The 4pσ level of OLi¹⁰⁺ at R = 5 bohr

An electron in ℝ³ has H = −½Δ − 8/r_A − 3/r_B in atomic units, with A and B fixed 5 apart. In ξ = (r_A+r_B)/5 and η = (r_B−r_A)/5, 4pσ has axial angular momentum m = 0, 2 nodes in ξ and one node in η. We enclose the 4pσ eigenvalue E.

Bounds are rounded outwards (lower ones down, upper ones up). Gaps and percentages come from the printed numbers, unless stated otherwise.

At R = 0 the level is the 4p state of charge 11, at −121/32. 3sσ and 4pσ never cross, so at large R they end at −32/9 (n = 3 on A) and −2 (n = 4 on A), 4pσ with parabolic numbers n₁ = 2, n₂ = 1. The multipole series −2 − 3/R + 9/(4R²) + 27/(8R³) estimates −2.483, without proof.

With E = −(2/25)p², 2r_Ar_B(H−E) splits into
X = −∂(ξ²−1)∂ + p²(ξ²−1) − 55ξ on ξ > 1 and Y = −∂(1−η²)∂ + p²(1−η²) − 25η on |η| < 1.
Let α be X's third eigenvalue, and β Y's second. Both grow with p, and they cancel at the p of 4pσ. So any p and λ with α ≥ λ ≥ −β prove E ≥ −(2/25)p², and the reverse inequalities prove the reverse.

For a lower bound take p = 5.62 and λ = −10.1, and put ν = 55/2p = 1375/281 and x = 11.24(ξ−1). Expand in Laguerre functions, f = e^(−x/2) Σ cₖLₖ(x). X is the diagonal 22.48(k+1/2) − ν(ν−1) − 55, plus D†D with D = x d/dx + x/2 − 1094/281. D†D is a sum of squares that link neighbouring k. Dropping the squares that reach k ≥ 4 can only lower X + 10.1. It leaves a diagonal tail ≥ 37.2 and this form, exact in the proof and rounded here:
−52.71c₀² − 30.23c₁² − 7.751c₂² + 14.73c₃² + (3.893c₀ + c₁)² + (2.893c₁ + 2c₂)² + (1.893c₂ + 3c₃)².
Gaussian elimination, here and below on the exact form, gives the pivots −37.6 (c₀), −20.5 (c₁), 1.47 (c₂), 1.79 (c₃). Each negative one counts an eigenvalue under λ, and with 2 negative pivots, α ≥ −10.1.

On series Σ (2l+1)uₗPₗ(η) of Legendre polynomials, Y − 10.1 has the form Σ [(2l+1)(l²+l−35.1)uₗ² + 25(l+1)(uₗ−uₗ₊₁)² + 31.5844(l+1)(l+2)(uₗ−uₗ₊₂)²/(2l+3)]. Dropping the squares that reach l ≥ 9 leaves a tail ≥ 54.9 and this symmetric 9×9 band matrix:
l | diagonal | to l+1 | to l+2 | pivot
0 | 10.96 | −25 | −21.06 | 11.0
1 | 13.60 | −50 | −37.90 | −43.4
2 | 54.70 | −75 | −54.14 | 236
3 | 121.4 | −100 | −70.19 | 154
4 | 229.4 | −125 | −86.14 | 155
5 | 391.1 | −150 | −102.0 | 174
6 | 618.8 | −175 | −117.9 | 228
7 | 790.5 | −200 | – | 287
8 | 945.2 | – | – | 422
With one negative pivot, β ≥ 10.1 and E ≥ −(2/25)(5.62)² ≥ −2.527.

For an upper bound keep every square, but set the coefficients with k ≥ 4 or l ≥ 9 to zero, which can only raise α and β. At p = 5.58, λ = −10.5 and ν = 1375/279, X + 10.5 gives
−52.70c₀² − 30.38c₁² − 8.060c₂² + 14.26c₃² + (3.928c₀ + c₁)² + (2.928c₁ + 2c₂)² + (1.928c₂ + 3c₃)² + (0.9283c₃)²,
with pivots −37.3 (c₀), −20.4 (c₁), 1.34 (c₂), −0.842 (c₃), so α < −10.5. Y − 10.5 gives Σ [(2l+1)(l²+l−35.5)uₗ² + 25(l+1)(uₗ−uₗ₊₁)² + 31.1364(l+1)(l+2)(uₗ−uₗ₊₂)²/(2l+3)]:
l | diagonal | to l+1 | to l+2 | pivot
0 | 10.26 | −25 | −20.76 | 10.3
1 | 11.86 | −50 | −37.36 | −49.1
2 | 51.63 | −75 | −53.38 | 216
3 | 117.1 | −100 | −69.19 | 145
4 | 223.8 | −125 | −84.92 | 142
5 | 384.3 | −150 | −100.6 | 143
6 | 610.7 | −175 | −116.2 | 112
7 | 915.0 | −200 | – | −266
8 | 1309 | – | – | 2392
With 2 negative pivots, β < 10.5 and E < −2.490.

Keeping N Laguerre and L Legendre terms, and tuning p, gives these bounds on E. The spreads are the distances between the two bounds on α, and on β, at the true p.
N | L | α spread | β spread | lower | upper | gap/(−E) | time
0 | 0 | – | – | −5.81 | none | – | 4 ms
4 | 3 | 0.04 | 43 | −4.32 | −1.82 | 100% | 7 ms
4 | 5 | 0.04 | 11 | −2.86 | −2.28 | 23% | 6 ms
4 | 7 | 0.04 | 3 | −2.64 | −2.47 | 6.8% | 7 ms
4 | 9 | 0.04 | 0.2 | −2.5132 | −2.5031 | 0.40% | 7 ms
5 | 11 | 2×10⁻⁶ | 0.003 | −2.50488 | −2.50474 | 0.0056% | 8 ms
5 | 13 | 2×10⁻⁶ | 2×10⁻⁵ | −2.50476017 | −2.50475921 | 3.8×10⁻⁵% | 8 ms
5 | 15 | 2×10⁻⁶ | 6×10⁻⁸ | −2.504759359 | −2.504759273 | 3.4×10⁻⁶% | 8 ms
The first row, with no squares, solves 10p + 27.5/p − 756.25/p² = 78. With long cuts but one whole group of squares omitted, the bound is −4.19 without 25(1−η) (67% too low), −3.65 without p²(1−η²) (46% too low) and −2.85 without D†D (14% too low). The estimate −2.483 was 0.87% too high.

Uncertified, the eigenfunctions of X and Y for 4pσ have ⟨ξ⟩ = 1.467, ⟨ξ²⟩ = 2.296, ⟨η⟩ = 0.732 and ⟨η²⟩ = 0.572. So ⟨1/r_A⟩ = (2/5)(1.467 + 0.732)/(2.296 − 0.572) = 0.510, ⟨1/r_B⟩ = (2/5)(1.467 − 0.732)/(2.296 − 0.572) = 0.171. Their unrounded values give ⟨−½Δ⟩ = 2.09 and, by the virial theorem, dE/dR = 0.083.

Going through the united atom's n = 4 shell, cuts that reach a gap of 0.01% before rounding give:
level | ξ, η nodes | p | N | L | E
4sσ | 3, 0 | 5.5 | 5 | 9 | [−2.4159, −2.4157]
4pσ | 2, 1 | 5.6 | 5 | 11 | [−2.5049, −2.5047]
4pπ | 2, 0 | 5.5 | 5 | 9 | [−2.4550, −2.4547]
4dσ | 1, 2 | 5.8 | 4 | 12 | [−2.6758, −2.6755]
4dπ | 1, 1 | 5.7 | 4 | 11 | [−2.5718, −2.5716]
4dδ | 1, 0 | 5.6 | 4 | 9 | [−2.5042, −2.5040]
4fσ | 0, 3 | 7.4 | 3 | 14 | [−4.3337, −4.3335]
4fπ | 0, 2 | 6.0 | 3 | 12 | [−2.8833, −2.8831]
4fδ | 0, 1 | 5.8 | 3 | 11 | [−2.6644, −2.6642]
4fφ | 0, 0 | 5.7 | 3 | 9 | [−2.5672, −2.5670]
This proves 4fσ < 4fπ < 4dσ < 4fδ < 4dπ < 4fφ < 4pσ < 4dδ < 4pπ < 4sσ.